Casimir bounds for Mn₁₁ as an 11-site fragment of the kagome lattice

All 11 sites are Mn³⁺ (s = 2). H = Σ J Sᵢ·Sⱼ over 13 bonds (model values, cm⁻¹):
J = 4 on 1–3, 2–4, 3–4, 3–5, 4–5, 5–6, 5–7, 6–7, 6–8, 7–9, 8–10, 9–11, 10–11
Bound E₀, the lowest of its 4.9×10⁷ energies, by splitting H into solvable pieces.

Bounds are rounded outwards (lower ones down, upper ones up). Gaps, the slack and its shares come from the printed numbers.

If H is a sum of pieces, E₀ is at least the sum of their lowest eigenvalues. S(A) sums the spins on the sites A, so S(A)² = Σ s(s+1) + 2Σ Sᵢ·Sⱼ. Two such spins of sizes a and b, coupled to c (written a ⊗ b → c), have S(A)·S(B) = [c(c+1) − a(a+1) − b(b+1)]/2. Images are under the 4 symmetries generated by (6 7)(8 9)(10 11) and (1 2)(3 4).

Minimizing each bond, E₀ ≥ −13×4×2×(2 + 1) = −312. That would need S₅·S(3,4,6,7) = −4×6 = −24, below its minimum −18.

A star is a site with some of its neighbours. A linear program shares the couplings among stars:
  2 S₃·S(1,4,5) ≥ −2×2×(6 + 1) = −28; likewise S₄·S(2,3,5)
  2 S₆·S(5,7,8) ≥ −2×2×(6 + 1) = −28; likewise S₇·S(5,6,9)
  2 S₃·S(1,5) ≥ −2×2×(4 + 1) = −20; likewise S₄·S(2,5)
  2 S₅·S(6,7) ≥ −2×2×(4 + 1) = −20
  2 S₈·S(6,10) ≥ −2×2×(4 + 1) = −20; likewise S₉·S(7,11)
  2 S₁₀·S(8,11) ≥ −2×2×(4 + 1) = −20; likewise S₁₁·S(9,10)
Pairs in several pieces get their full J: 2×2 = 4 on 1–3, 3–4, 3–5, 5–6, 6–7, 6–8, 8–10, 10–11 (and pairs equivalent by symmetry). So E₀ ≥ −2×28 − 2×28 − 2×20 − 20 − 2×20 − 2×20 = −252. No weights do better: ⟨Sᵢ·Sⱼ⟩ = −6 on 1–3, 2–4; −4 on 3–4, 3–5, 4–5, 6–7; −5 on 5–6, 5–7, 6–8, 7–9, 8–10, 9–11, 10–11 obeys all such inequalities at this energy. But it makes S(5,6,7)² = 18 + 2×(−2×5 − 4) = −10, below its minimum 0.

Adding triangles:
  2 S(3,4,5)² ≥ 0
  2 S(5,6,7)² ≥ 0
  4 S₈·S(6,10) ≥ −4×2×(4 + 1) = −40; likewise S₉·S(7,11)
  4 S₁·S₃ ≥ −4×2×(2 + 1) = −24; likewise S₂·S₄
  4 S₁₀·S₁₁ ≥ −4×2×(2 + 1) = −24
Subtract the squares' s(s+1) terms, 12×6 = 72. So E₀ ≥ −2×40 − 2×24 − 24 − 72 = −224.

S(A)², S(B)² and S(A)·S(B) commute, so mixed pieces are solvable too, bonded or not:
  −(8/9) S(1,3)·S(4,5) + (8/9) S(1,3)² + (4/45) S(4,5)² is least at 2 ⊗ 4 → 6: −(8/9)×8 + (8/9)×6 + (4/45)×20 = 0 [2 images]
  (20/9) S₃·S(1,4,5) + (4/9) S(1,4,5)² is least at 2 ⊗ 5 → 3: (20/9)×(−12) + (4/9)×30 = −40/3 [2 images]
  −(4/9) S(5,6)·S(7,9) + (2/45) S(5,6)² + (4/9) S(7,9)² is least at 4 ⊗ 2 → 6: −(4/9)×8 + (2/45)×20 + (4/9)×6 = 0 [2 images]
  (10/9) S₆·S(5,7,8) + (2/9) S(5,7,8)² is least at 2 ⊗ 5 → 3: (10/9)×(−12) + (2/9)×30 = −20/3 [2 images]
  (8/5) S₅·S(3,4) + (2/3) S(3,4)² is least at 2 ⊗ 2 → 0: (8/5)×(−6) + (2/3)×6 = −28/5
  (14/5) S₅·S(6,7) + (4/3) S(6,7)² is least at 2 ⊗ 2 → 0: (14/5)×(−6) + (4/3)×6 = −44/5
  2 S₈·S(6,10) ≥ −2×2×(4 + 1) = −20; likewise S₉·S(7,11)
  2 S₁₀·S(8,11) ≥ −2×2×(4 + 1) = −20; likewise S₁₁·S(9,10)
Pairs in several pieces get their full J: 20/9 + 16/9 = 4 on 1–3; 8/9 − 8/9 = 0 on 1–4, 1–5; 2×20/9 + 4/3 − 2×8/9 = 4 on 3–4; 20/9 + 8/5 + 8/9 + 8/45 − 8/9 = 4 on 3–5; 14/5 + 10/9 + 4/9 + 4/45 − 4/9 = 4 on 5–6; 4/9 − 4/9 = 0 on 5–8, 6–9; 8/3 + 2×10/9 − 2×4/9 = 4 on 6–7; 2 + 10/9 + 8/9 = 4 on 6–8; 2×2 = 4 on 8–10, 10–11 (and pairs equivalent by symmetry). Subtract the squares' s(s+1) terms, (208/15)×6 = 416/5. So E₀ ≥ −2×40/3 − 2×20/3 − 28/5 − 44/5 − 2×20 − 2×20 − 416/5 = −1088/5.

Any state's mean energy bounds E₀ from above. A collinear state with 2, 3, 6, 9, 10 down frustrates 4–5, 5–7 and gives −11×16 + 2×16 = −144. In a coupled state Sᵢ acts as gᵢS(A) (projection theorem), with g = 1 at first. Joining A to B adds the energy K times the product S(A)·S(B), where K = Σ J gᵢgⱼ over the bonds between them:
  Align S(2,3) to 4: g = 1/2.
  Align S(8,11) to 4: g = 1/2.
  S₁ with S(2,3), 2 ⊗ 4 → 2: product (6 − 6 − 20)/2 = −10, K = 4×(1/2) = 2, energy −20; g scales by (6 − 10)/6 = −2/3 and 5/3.
  S(8,11) with S₁₀, 4 ⊗ 2 → 2: product (6 − 20 − 6)/2 = −10, K = 2×4×(1/2) = 4, energy −40; g scales by (20 − 10)/6 = 5/3 and −2/3.
  S₇ with S(8,10,11), 2 ⊗ 2 → 4: product (20 − 6 − 6)/2 = 4, K = 0, energy 0; g scales by 1/2 and 1/2.
  S(7,8,10,11) with S₉, 4 ⊗ 2 → 2: product (6 − 20 − 6)/2 = −10, K = 4×(1/2) + 4×(5/12) = 11/3, energy −110/3; g scales by (20 − 10)/6 = 5/3 and −2/3.
  S₆ with S(7…11), 2 ⊗ 2 → 1: product (2 − 6 − 6)/2 = −5, K = 4×(5/6) + 4×(25/36) = 55/9, energy −275/9; g scales by 1/2 and 1/2.
  S(1,2,3) with S₄, 2 ⊗ 2 → 1: product (2 − 6 − 6)/2 = −5, K = 2×4×(5/6) = 20/3, energy −100/3; g scales by 1/2 and 1/2.
  S₅ with S(6…11), 2 ⊗ 1 → 1: product (2 − 6 − 2)/2 = −3, K = 4×(1/2) + 4×(5/12) = 11/3, energy −11; g scales by (6 − 3)/2 = 3/2 and −1/2.
  S(1,2,3,4) with S(5…11), 1 ⊗ 1 → 0: product (0 − 2 − 2)/2 = −2, K = 4×(5/12)×(3/2) + 4×(1/2)×(3/2) = 5.5, energy −11.
So E₀ ≤ −20 − 40 − 110/3 − 275/9 − 100/3 − 2×11 = −1643/9, with S = 0.

method | certified E₀ | relative gap to −195.07
13 bonds | ≥ −312.00 | 60%
+ 31 stars | ≥ −252.00 | 29%
+ 2 triangles | ≥ −224.00 | 15%
14 pieces as above | ≥ −217.60 | 12%
best mixed pieces found on pairs, ≤ 6 connected sites, stars or bicliques (0.2 s) | ≥ −214.59 | 10%
SDP, ⟨O†O⟩ ≥ 0 for O linear in the spins (24 moments, <0.1 s) | ≥ −237.91 | 22%
SDP, O quadratic (520 moments, 0.3 s) | ≥ −198.27 | 1.6%
collinear | ≤ −144.00 | 26%
coupled | ≤ −182.55 | 6.4%
matrix-product state (80 multiplets kept, S = 1, 1 s) | ≤ −195.07 | 0

Uncertified ⟨Sᵢ·Sⱼ⟩, averaged over images, in the matrix-product state (coupled state in brackets): −5.39 (−4.58) on 1–3, −1.77 (−4.17) on 3–4, −2.53 (−1.38) on 3–5, −2.10 (−1.38) on 5–6, −3.02 (−4.17) on 6–7, −4.77 (−4.24) on 6–8, −4.80 (−4.58) on 8–10, −4.79 (−5.00) on 10–11. The last split's slack, −195.07 + 217.6 = 22.53, divides among its pieces by how far their means in that state (from unrounded correlations) exceed their minima:
piece | mean | minimum | share with images
2.8 S₅·S(6,7) + (4/3) S(6,7)² | −3.8 | −8.8 | 22%
−(8/9) S(1,3)·S(4,5) + (8/9) S(1,3)² + (4/45) S(4,5)² | 2.25 | 0 | 20%
−(4/9) S(5,6)·S(7,9) + (2/45) S(5,6)² + (4/9) S(7,9)² | 2.02 | 0 | 18%
1.6 S₅·S(3,4) + (2/3) S(3,4)² | −2.45 | −5.6 | 14%
2 S₈·S(6,10) | −19.14 | −20 | 8%
2 S₁₀·S(8,11) | −19.18 | −20 | 7%
(20/9) S₃·S(1,4,5) + (4/9) S(1,4,5)² | −12.52 | −40/3 | 7%
(10/9) S₆·S(5,7,8) + (2/9) S(5,7,8)² | −6.23 | −20/3 | 4%